Whole electrons as constraints: phosphine (PH₃) as the P–H1 bond stretches, (8e, 7o)

The model geometry is C3v, with these bond lengths in Å: each P–H 1.43. Angle: H1–P–H2 93°. From there P–H1 is set to r = 1.43, 2.9, 3.6 and 4.6 Å, the pieces moving rigidly. At each point H is the Coulomb Hamiltonian of 8 electrons in the 7 active orbitals of a ¹A′ CASSCF/def2-SVP solution, with 5 inner orbitals (4 a′, 1 a″) kept full. This finite model is defined by its integrals in double precision, and its lower bounds say nothing about the continuum.

The active orbitals are rotated to diagonalize their Löwdin population on one side of the bond, A (P, H2 and H3), assigned to A if that exceeds ½, and made natural within each side. At 4.6 Å, A has orbitals 1, 2, 3, 4, 5 and 6 of these (Cs labels):
1 (a′): on P; P 3s 80%, H2/H3 1s 9%
2 (a′): σ(P–H2, P–H3); P 3p 62%, H2/H3 1s 37%
3 (a″): σ(P–H2, P–H3); H2/H3 1s 53%, P 3p 45%
4 (a′): P 3p
5 (a″): σ*(P–H2, P–H3); P 3p 54%, H2/H3 1s 45%
6 (a′): σ*(P–H2, P–H3); H2/H3 1s 48%, P 3p 33%
7 (a′): H1 1s

E(r) is H's lowest singlet eigenvalue, in millihartree (mEh) from −342.413 hartree, and the stretching energy is E(4.6 Å) − E(1.43 Å). Do the density-matrix lower bounds share out fractions of an electron, and what does it buy to forbid that?

Energy bounds are rounded outwards (lower ones down, upper ones up). The gaps and percentages that follow come from the printed numbers.

⟨H⟩ is linear in the one- and two-electron density matrices (the moments), so its minimum under conditions that every state obeys is a lower bound, here certified in interval arithmetic. The minimizing moments are called the optimum. With annihilators a, occupations n = a†a and their total N, ⟨B†B⟩ ≥ 0 for any linear combination B of monomials aa (D), a†a† (Q) or a†a (G). For aaa (T1) or a†aa (T2), the three-electron terms cancel in ⟨B†B + BB†⟩ ≥ 0. The moments are spin-invariant, and obey the sum rules ⟨X(N − 8)⟩ = ⟨XS_z⟩ = 0 for X = 1 or a†a.

A count K, meaning a sum of occupations with integer coefficients, has integer eigenvalues, so ⟨(K − j)(K − j − 1)⟩ ≥ 0 for every whole j. This cut is linear in the moments. It says that if ⟨K⟩ has the fractional part f, then K's variance is at least f(1 − f), where G only asks for 0.

Full CI gives a numerically exact trial state Ψ, and a stretching energy of 118.925 mEh. Each lower bound below is followed by its gap to the trial energy, as a share of that. N_A counts the active electrons on A, and is listed by its mean and variance (rounded and uncertified).
r | E ≤ | N_A in Ψ | E ≥ by DQG | its N_A | E ≥ by DQG+T1+T2 | its N_A
1.43 Å | −0.089 | 6.954, 0.397 | −6.43 (5.3%) | 6.952, 0.390 | −0.133 (0.037%) | 6.954, 0.397
2.9 Å | 107.711 | 6.968, 0.069 | 99.38 (7.0%) | 6.965, 0.071 | 107.625 (0.072%) | 6.968, 0.069
3.6 Å | 117.114 | 6.993, 0.012 | 109.15 (6.7%) | 6.992, 0.013 | 117.041 (0.061%) | 6.993, 0.012
4.6 Å | 118.836 | 7.000, 0.001 | 111.14 (6.5%) | 6.999, 0.001 | 118.773 (0.053%) | 7.000, 0.001
At 4.6 Å neither optimum clearly breaks the cut for N_A, but other counts can still be too sharp.

At 4.6 Å, Ψ has the leading weights |2221001⟩ 0.968, |2111111⟩ 0.010, |2201201⟩ 0.0054, |1221011⟩ 0.0031 (digits are occupations), and the mean occupations 1.99, 1.98, 1.97, 1.00, 0.03, 0.03, 1.00. The DQG optimum has 1.98, 1.97, 1.96, 1.02, 0.04, 0.03, 1.00. A search over coefficients 0 and ±1 now adds, at first one at a time, cuts that are violated by over 0.001 (n with no arrow counts both spins). Each line describes the optimum under the cuts above it, only the first few are shown, and a sum marked ≈ was taken before rounding. From DQG, each line's cut is the best of up to six tried.

From DQG, where E ≥ 111.14:
K = n₁↑ + n₄↑ + n₇↑ − n₁↓ − n₄↓ has the mean 0.5004 and the variance 0.2413, below 0.5004×0.4996 = 0.2500 (in Ψ, 0.5002 and 0.2548). Imposing ⟨K(K − 1)⟩ ≥ 0 gives E ≥ 111.43, with 3.8% of the gap closed.
K = n₂↑ + n₄ + n₆↑ + n₇ has the mean 3.0177 and the variance 0.0108, below 0.0177×0.9823 = 0.0174 (in Ψ, 3.0014 and 0.0138). Imposing ⟨(K − 3)(K − 4)⟩ ≥ 0 gives E ≥ 111.49, with 4.5% of the gap closed so far.
K = n₁↑ + n₂↑ + n₃↑ + n₅↓ + n₆↓ + n₇↑ − n₁↓ − n₂↓ − n₃↓ − n₅↑ − n₆↑ has the mean 0.5005 and the variance 0.2435, below 0.5005×0.4995 = 0.2500 (in Ψ, 0.5002 and 0.2571). Imposing ⟨K(K − 1)⟩ ≥ 0 gives E ≥ 111.51, with 4.8% of the gap closed so far.
K = n₅↑ + n₆↑ + n₇↑ − n₅↓ − n₆↓ has the mean 0.5006 and the variance 0.2467, below 0.5006×0.4994 = 0.2500 (in Ψ, 0.5002 and 0.2518). Imposing ⟨K(K − 1)⟩ ≥ 0 gives E ≥ 111.58, with 5.7% of the gap closed so far.
K = n₂↓ + n₃↓ + n₇↓ − n₂↑ − n₃↑ has the mean 0.5005 and the variance 0.2474, below 0.5005×0.4995 = 0.2500 (in Ψ, 0.5002 and 0.2519). Imposing ⟨K(K − 1)⟩ ≥ 0 gives E ≥ 111.64, with 6.5% of the gap closed so far.

At 2.9 Å, the orbitals are 1 [on P, a′], 2 [σ(P–H2, P–H3), a′], 3 [σ(P–H2, P–H3), a″], 4 [P 3p, a′], 5 [σ*(P–H2, P–H3), a″], 6 [σ*(P–H2, P–H3), a′] and 7 [H1 1s, a′], with the first 6 on A. Ψ has the leading weights |2221001⟩ 0.901, |2220002⟩ 0.047, |2222000⟩ 0.019, |2111111⟩ 0.0095, and the mean occupations 1.99, 1.98, 1.97, 0.97, 0.03, 0.03, 1.03. The DQG optimum has 1.98, 1.97, 1.97, 0.98, 0.04, 0.03, 1.04.

From DQG, where E ≥ 99.38:
K = n₁↑ + n₂↑ + n₃↑ + n₅↓ + n₆↓ has the mean 2.9906 and the variance 0.0070, below 0.9906×0.0094 = 0.0093 (in Ψ, 2.9986 and 0.0032). Imposing ⟨(K − 2)(K − 3)⟩ ≥ 0 gives E ≥ 99.46, with 1.0% of the gap closed.
K = n₁↑ + n₄↑ + n₇↑ − n₁↓ − n₄↓ has the mean 0.5176 and the variance 0.2465, below 0.5176×0.4824 = 0.2497 (in Ψ, 0.5158 and 0.2548). Imposing ⟨K(K − 1)⟩ ≥ 0 gives E ≥ 99.49, with 1.3% of the gap closed so far.

The lower bounds after up to 15 such cuts each (at most 12 a round), with the share of each gap that the cut for N_A alone closes, and that all of them close (– if the search found none violated by over 0.001 at the start, or there was no gap):
r | DQG and cuts | N_A alone | all cuts | DQG+T1+T2 and cuts | N_A alone | all cuts
1.43 Å | −6.43 (5.3%) | – | – | −0.133 (0.037%) | – | –
2.9 Å | 99.49 (6.9%) | – | 1.3% | 107.625 (0.072%) | – | –
3.6 Å | 109.48 (6.4%) | – | 4.1% | 117.041 (0.061%) | – | –
4.6 Å | 111.67 (6.0%) | – | 6.9% | 118.773 (0.053%) | – | –

At 4.6 Å, DQG with cuts (17 s, the whole search included) is still looser than DQG+T1+T2 without (4.0 s). In this orbital space the stretching energy is at least 111.14 − (−0.089) = 111.229 mEh by DQG, and at least 118.773 − (−0.089) = 118.862 by DQG+T1+T2.